Bose–Hubbard model on the triangular lattice at filling 1

Each site of the infinite triangular lattice holds any number of bosons, n = b†b. A site has 6 neighbours.
H = −Σ_⟨ij⟩ K_ij + Σ u_i, with K_ij = b_i†b_j + h.c. and u = 8n(n − 1).
Bound e, the lowest energy per site at mean density ⟨n⟩ = 1.

Bounds and percentage ranges are rounded outwards (lower ends down, upper ends up). Gaps and other percentages come from the printed numbers.

Anderson's bound writes H as a sum of overlapping cluster Hamiltonians h, each at least its lowest level. Single bonds need no chemical potential here. Each h conserves N = Σ n, so small N can be diagonalized (levels at or near the minimum are rounded down, to certified floors). For the tail of large N, h is bounded by a sum of one-site floors, since ±K_ij ≤ n_i + n_j.
A bond has h = −K₁₂ + (1/6)(u₁ + u₂). On |1, 1⟩, |2, 0⟩ (symmetrized) it is [0, −2; −2, 8/3]. For N = 0…2 the lowest levels are 0, −1, −1.0704. For whole n the floor is (4/3)n² − (7/3)n ≥ 2n − 10/3 on each end, so h ≥ 2N − 20/3, which is at least −0.6667 from N = 3 on. So e ≥ 3 × (−1.0704) ≥ −3.212.

For the star of bonds around a site, let h be 0.58u − 2.78n at the centre, plus the mean of 0.42u − 0.94n − 3K over its 6 neighbours. For N = 0…10 the lowest levels are 0, −3.263, −4.086, −4.709, −5.177, −5.502, −5.6764, −5.6765, −5.455, −5.028, −4.416, and none is below −3.633 from there to N = 13. For whole n the floor is 4.64n² − 10.42n ≥ 1.5n − 7.28 on the centre and 0.56n² − (73/60)n ≥ 1.5n − 479/150 on each of 6 tips, so h ≥ 1.5N − 26.44, which is at least −5.44 from N = 14 on. The stars add up to H with u replaced by u − 3.72n, so e ≥ 3.72 − 5.6765 ≥ −1.957.

Trial states bound e from above. The best Gutzwiller product of one-site states that was found has probabilities P(0), P(1), … ≈ 0.160, 0.687, 0.147, 0.006, <0.001, … with |⟨b⟩| = 0.83. From its unrounded amplitudes, on-site energy 2.654 and hopping −4.173 give e ≤ −1.519. Products of clusters of 2 sites, holding 1/6 of the bonds, give −1.539. Those of 3 sites, holding 1/3 of the bonds, give −1.562. Those of 4 sites, holding 5/12 of the bonds, give −1.575.

In the table, a cluster's bonds first have equal weights within a class, each with its share of its ends. Then each u, n and bond gets its own weight. The chemical potential is optimized for every entry. Sectors up to the listed N are certified one by one, on symmetric states, which hold the lowest level by Perron–Frobenius. A double star is a bond and every bond that touches it. A star's rim is the bonds among its tips. An asterisk means that the tail's floor is reached, so a higher N could do better. Gaps from the reweighted bounds to −1.575 are relative to T = 4.18, the size of the hopping energy in the cluster product.
clusters | sites | N ≤ | states in the largest sector | e ≥ (equal) | e ≥ (reweighted) | gap | seconds
bonds | 2 | 24 | 13 | −3.212 | −3.212 | 39% | 0.04
triangles | 3 | 6 | 7 | −2.602 | −2.602 | 25% | 0.02
two triangles on one bond | 4 | 8 | 55 | −2.338 | −2.314 | 18% | 0.07
stars | 7 | 13 | 298 | −1.977 | −1.957 | 9.1% | 0.2
stars with their rims | 7 | 13 | 2481 | −2.025 | −1.957 | 9.1% | 0.8
double stars | 10 | 17 | 74047 | −2.138* | −1.946* | 8.9% | 26

For the double stars, leaving the weights of n, of u or of the bonds unoptimized gives −1.949, −1.990 or −1.948. With all weights free, also making equivalent sites agree on every P(n) up to n = 4 gives −1.932. Thus −1.932 ≤ e ≤ −1.575, and the Gutzwiller bound is too high by 1.3% to 9.9% of T.

With the hopping scaled by s, using reweighted stars with their rims:
s | e ≥ | Gutzwiller e ≤ | its largest |⟨b⟩|
1/4 | −0.062 | 0.000 | 0
1/2 | −0.337 | −0.017 | 0.37
3/4 | −0.985 | −0.579 | 0.73
5/4 | −3.102 | −2.629 | 0.88
3/2 | −4.342 | −3.835 | 0.91
2 | −6.976 | −6.410 | 0.94
As e is concave in s, the true hopping energy at s = 1 is at least (−6.976 + 1.575)/1 = −5.401 and at most (−1.575 + 0.337)/0.5 = −2.476.